Gap of a frustration-free condensate with 4 modes

N bosons with annihilators a, b, c, d have the Hamiltonian H/N, where H = 2B₁†B₁ + B₂†B₂ + B₃†B₃ + 3B₄†B₄ and
B₁ = 2a² − cd
B₂ = 4ad − c²
B₃ = 2b² − bc
B₄ = 2bd − cd
Bound the least nonzero level Δ as N → ∞.

All bounds are rounded outwards (lower ones down, upper ones up). The percentage width comes from the printed bounds.

H is a sum of positive terms hᵢⱼ, one for each pair of particles. On monomials in the creation operators it acts by differentiation, and is an integer matrix. Two particles: H = [[16,0,−4], [0,12,−6], [−8,−6,5]] on a²,bd,cd; H = [[16,−8], [−4,2]] on ad,c²; H = [[8,−2], [−4,1]] on b²,bc; and H = 0 on any other pair. So a pair term has norm at most 19.373.

Upper bounds. A condensate φ on which every B vanishes has zero energy. Move one boson to an eigenvector of the weighted sum of ∇B∇Bᵀ/|φ|². That state is an eigenstate of H/N up to an error of order 1/√N, so each nonzero eigenvalue x is at least Δ. For example, by amplitudes a:b:c:d,
0:0:0:1 has [[16,0,0,0], [0,12,−6,0], [0,−6,5,0], [0,0,0,0]], x(x − 16)(x² − 17x + 24) = 0, so Δ ≤ (17 − √193)/2 ≤ 1.554.
1:1:2:1 has [[48,0,−24,0], [0,16,−8,0], [−24,−8,22,−12], [0,0,−12,24]]/7, x(49x³ − 770x² + 3456x − 4608) = 0, so Δ ≤ 2.529.

Lower bounds. H² sums products of pair terms that coincide (≥ 0), share one particle (T) or are disjoint (R ≥ 0). If T + tR ≥ κH for n particles and some fixed t, averaging over the n-subsets of N particles gives T + tR(n − 3)/(N − 3) ≥ κH(N − 2)/(n − 2). For large N the left side is at most H², so Δ ≥ κ/(n − 2). For n = 3, κ is the least generalized eigenvalue away from the zero mode. On the classes of connected states on which H acts:
a³,abd,acd,b³,b²c,bc²,c³: H = [[48,0,−4,0,0,0,0], [0,28,−6,0,0,−8,0], [−24,−6,21,0,0,0,−24], [0,0,0,24,−4,0,0], [0,0,0,−12,10,−4,0], [0,−4,0,0,−4,4,0], [0,0,−4,0,0,0,6]], T = [[1536,0,−192,0,0,0,96], [0,384,−192,0,32,−112,144], [−1152,−192,288,0,0,48,−216], [0,0,0,408,−100,16,0], [0,16,0,−300,74,−20,0], [0,−56,24,48,−20,10,0], [96,24,−36,0,0,0,24]], κ⁶ − 54κ⁵ + 501κ⁴ + 11216κ³ − 173280κ² + 337344κ + 86016 = 0, κ = −15.32
a²b,a²c,ad²,b²d,bcd,c²d: H = [[16,0,0,0,−4,0], [0,16,0,0,0,−8], [0,0,32,0,0,−8], [0,0,0,32,−8,0], [−8,0,0,−16,18,−12], [0,−8,−8,0,−6,12]], T = [[0,0,0,16,−52,48], [0,32,64,0,24,−56], [0,64,512,0,48,−208], [16,0,0,720,−280,96], [−104,48,96,−560,274,−156], [48,−56,−208,96,−78,122]], 2κ⁵ − 87κ⁴ + 920κ³ + 897κ² − 21228κ + 23616 = 0, κ = −4.709
a²d,ac²,bd²,cd²: H = [[48,−8,0,−8], [−8,2,0,0], [0,0,24,−12], [−8,0,−12,10]], T = [[1568,−256,48,−296], [−256,32,0,64], [48,0,360,−204], [−296,64,−204,122]], κ³ − 33κ² − 216κ + 7296 = 0, κ = −14.82
ab²,abc: H = [[8,−2], [−4,1]], T = [[0,0], [0,0]], κ = 0
That proves nothing.

Lower bounds on Δ as n grows. Knabe's version uses only the n-particle gap ε and the pair term's norm, and the other columns are κ/(n − 2):
n | largest matrix | gap ε of H ≥ | Knabe (ε − 19.373)/(n − 2) | t = 0 | t = 1 | t = 100 | seconds
3 | 7 | 1.046 | none | fails (≈ −15) | fails (≈ −15) | fails (≈ −15) | 0.02
4 | 13 | 1.008 | none | fails (≈ −12) | fails (≈ −8.0) | fails (≈ −6.5) | 0.02
5 | 20 | 2.79 | none | fails (≈ −7.4) | fails (≈ −4.6) | 0.360 | 0.02
7 | 42 | 7.681 | none | fails (≈ −3.6) | fails (≈ −1.8) | 1.44 | 0.04
10 | 98 | 13.13 | none | fails (≈ −1.9) | fails (≈ −0.50) | 1.508 | 0.1
15 | 275 | 20.92 | 0.119 | fails (≈ −0.74) | 0.292 | 1.527 | 1

So 1.527 ≤ Δ ≤ 1.554, a width of 1.7% of the upper bound. A worst state (uncertified) at n = 15, t = 100 has mean composition ≈0:2:5:93%, against 0:0:0:100% for the best condensate above.